Ising model on the checkerboard lattice: how to share the energy among clusters

The infinite checkerboard lattice consists of the integer points (x, y) with x + y odd, with metric R² = x² + y². Only symmetries that also keep the grid of points with x and y both even count. Each site has a spin σ = ±1, and H = Σ J σᵢσⱼ − Σ h σᵢ, counting each pair once, with couplings labelled by symmetry class.

class | R² | example | pairs per site
1 | 2 | (1,0) to (0,1) | 2
2 | 4 | (−1,0) to (1,0) | 1
3 | 8 | (−1,0) to (1,2) | 2
4 | 10 | (3,0) to (0,1) | 4

Bound the ground-state energy per site, E₀, for (J₁, J₂, J₃, J₄, h) = (−6, 1, 5, 5, 15), (5, −3, 1, 1, 23) and (10, 3, 2, 1, 49).

With spatial averages M = ⟨σ⟩ and C = ⟨σᵢσⱼ⟩, the energy per site is E = 2J₁C₁ + J₂C₂ + 2J₃C₃ + 4J₄C₄ − hM. If a cluster's energy ε averages to E over its symmetry images, then E₀ ≥ min ε. Equal shares divide each coefficient by the number of such terms in the cluster. Optimized shares, from a linear program, move weight between terms that are congruent under the lattice's symmetries. Consistent marginals also allow differences of congruent products that are not in H, which average to zero too. Every bound is checked exactly on all states. The clusters need not be nested, and a site's letter also stands for its value.

sites | cluster | terms in M, C₁, C₂, C₃, C₄ | states up to symmetry
6 | a (0,−1), b (2,−1), c (−1,0), d (3,0), e (0,1), f (2,1) | 6, 4, 2, 2, 4 | 24
8 | a (1,−2), b (0,−1), c (2,−1), d (−1,0), e (3,0), f (0,1), g (2,1), k (1,2) | 8, 8, 2, 6, 8 | 84
9 | a (1,−2), b (0,−1), c (2,−1), d (−1,0), e (1,0), f (3,0), g (0,1), k (2,1), l (1,2) | 9, 12, 4, 6, 8 | 168
12 | a (0,−1), b (2,−1), c (−1,0), d (1,0), e (3,0), f (0,1), g (2,1), k (−1,2), l (1,2), m (3,2), o (0,3), p (2,3) | 12, 16, 8, 8, 16 | 570

The 6-site cluster can be checked by hand. The table below lists its states up to symmetry, with their sums of the terms in M, C₁, C₂, C₃, C₄, and their energies.
For (−6, 1, 5, 5, 15), equal shares for (M, C₁, C₂, C₃, C₄) are (−5/2, −3, 1/2, 5, 5), which gives ε₁ ≥ −41.
For (5, −3, 1, 1, 23), equal shares are (−23/6, 5/2, −3/2, 1, 1), which gives ε₂ ≥ −68/3. Adding (5/6)(a + b + e + f) − (5/3)(c + d), which averages to 0, gives ε₂′ ≥ −16.
For (10, 3, 2, 1, 49), equal shares are (−49/6, 5, 3/2, 2, 1), which gives ε₃ ≥ −100/3. Adding (5/6)(a + b + e + f) − (5/3)(c + d), which averages to 0, gives ε₃′ ≥ −80/3.

abcdef | sums of its terms | 2ε₁ | 6ε₂ | ε₂′ | 6ε₃ | 3ε₃′
++++++ | 6, 4, 2, 2, 4 | 8 | −60 | −10 | −108 | −54
+++++− | 4, 2, 0, 0, 2 | −12 | −50 | −10 | −124 | −67
++++−− | 2, 0, −2, −2, 0 | −32 | −40 | −10 | −140 | −80
+++−++ | 4, 0, 2, 2, 0 | 2 | −98 | −13 | −154 | −67
+++−+− | 2, 2, 0, 0, −2 | −42 | −28 | −3 | −50 | −20
+++−−+ | 2, −2, 0, 0, 2 | 22 | −64 | −9 | −146 | −68
+++−−− | 0, 0, −2, −2, 0 | −22 | 6 | 1 | −42 | −21
++−−++ | 2, −4, 2, 2, −4 | −4 | −136 | −16 | −200 | −80
++−−+− | 0, −2, 0, 0, −2 | −8 | −42 | −2 | −72 | −21
++−−−− | −2, 0, −2, −2, 0 | −12 | 52 | 12 | 56 | 38
+−+++− | 2, 0, 2, −2, 0 | −28 | −76 | −16 | −104 | −62
+−++−+ | 2, 0, −2, 2, 0 | 8 | −16 | −6 | −92 | −56
+−++−− | 0, −2, 0, 0, −2 | −8 | −42 | −12 | −72 | −51
+−+−+− | 0, 4, 2, −2, −4 | −82 | 6 | 1 | 90 | 45
+−+−−+ | 0, 0, −2, 2, 0 | 18 | 30 | 5 | 6 | 3
+−+−−− | −2, 2, 0, 0, −2 | −22 | 64 | 9 | 146 | 68
+−−++− | 0, −4, 2, −2, 4 | 46 | −66 | −11 | −102 | −51
+−−+−− | −2, −2, 0, 0, 2 | 42 | 28 | 3 | 50 | 20
+−−−+− | −2, 0, 2, −2, 0 | −8 | 16 | 6 | 92 | 56
+−−−−+ | −2, 0, −2, 2, 0 | 28 | 76 | 16 | 104 | 62
+−−−−− | −4, 2, 0, 0, 2 | 28 | 134 | 24 | 268 | 139
−−++−− | −2, −4, 2, 2, −4 | 16 | −44 | −14 | −4 | −22
−−+−−− | −4, 0, 2, 2, 0 | 42 | 86 | 11 | 238 | 109
−−−−−− | −6, 4, 2, 2, 4 | 68 | 216 | 36 | 480 | 240

For (−6, 1, 5, 5, 15), take σ = −1 only where x − y ≡ 1, 3 mod 8 (8-site cell). Its moments (M, C₁, C₂, C₃, C₄) are (0, 1/2, 0, 0, −1/2), so E₀ ≤ −16. The table gives a lowest state of each cluster under equal shares, and its lower bounds. Gaps, in brackets, are relative to the ordering energy (a uniformly random configuration’s energy minus this one’s), 16. An entry “same” repeats the bound to its left.

sites | lowest state | equal | optimized | marginals
6 | +−+−+− | −41 (156%) | same | same
8 | +++++−−− | −289/12 (51%) | −56/3 (17%) | same
9 | ++++++−−− | −67/3 (40%) | −56/3 (17%) | −16
12 | +−++−++−++−+ | −21 (31%) | −56/3 (17%) | −16

So E₀ = −16. On 8 sites equal shares pick +++++−−−, which, averaged over the cluster's symmetries, gives ⟨bg⟩ = −1 but ⟨ad⟩ = 0, although these are congruent. On 9 sites optimized shares still allow ++++++−−− (1/3), +++−+−+++ (1/6), ++−+−−+−+ (1/3) and −+++++++− (1/6), which give ⟨abefk⟩ = −1/3 but ⟨abcdg⟩ = −1.

For (5, −3, 1, 1, 23), take σ = −1 only where x ≡ 1 mod 2 (2-site cell). Its moments are (0, −1, 1, 1, −1), so E₀ ≤ −15. Gaps, in brackets, are relative to the ordering energy, 15. Consistent marginals gain nothing over optimized shares on these clusters.

sites | lowest state | equal | optimized
6 | ++−−++ | −68/3 (51%) | −16 (6.7%)
8 | +++−−+++ | −91/6 (1.1%) | −15
9 | +−−+++−−+ | −158/9 (17%) | −15
12 | ++−−−++−−−++ | −15 | same

So E₀ = −15. On 6 sites equal shares pick ++−−++, which gives ⟨c⟩ = −1 but ⟨a⟩ = 1.

For (10, 3, 2, 1, 49), take σ = −1 only where y ≡ 1 mod 4 (4-site cell). Its moments are (1/2, 0, 0, 0, 0), so E₀ ≤ −49/2. Gaps, in brackets, are relative to the ordering energy, 49/2. Consistent marginals gain nothing over optimized shares on these clusters.

sites | lowest state | equal | optimized
6 | ++−−++ | −100/3 (36%) | −80/3 (8.8%)
8 | +++++−−+ | −157/6 (6.8%) | −49/2
9 | ++++++−−+ | −233/9 (5.7%) | −49/2
12 | +++++−−+++++ | −92/3 (25%) | −49/2

So E₀ = −49/2.

The linear programs for the two largest clusters took 0.08 s on 9 sites and 0.2 s on 12 sites.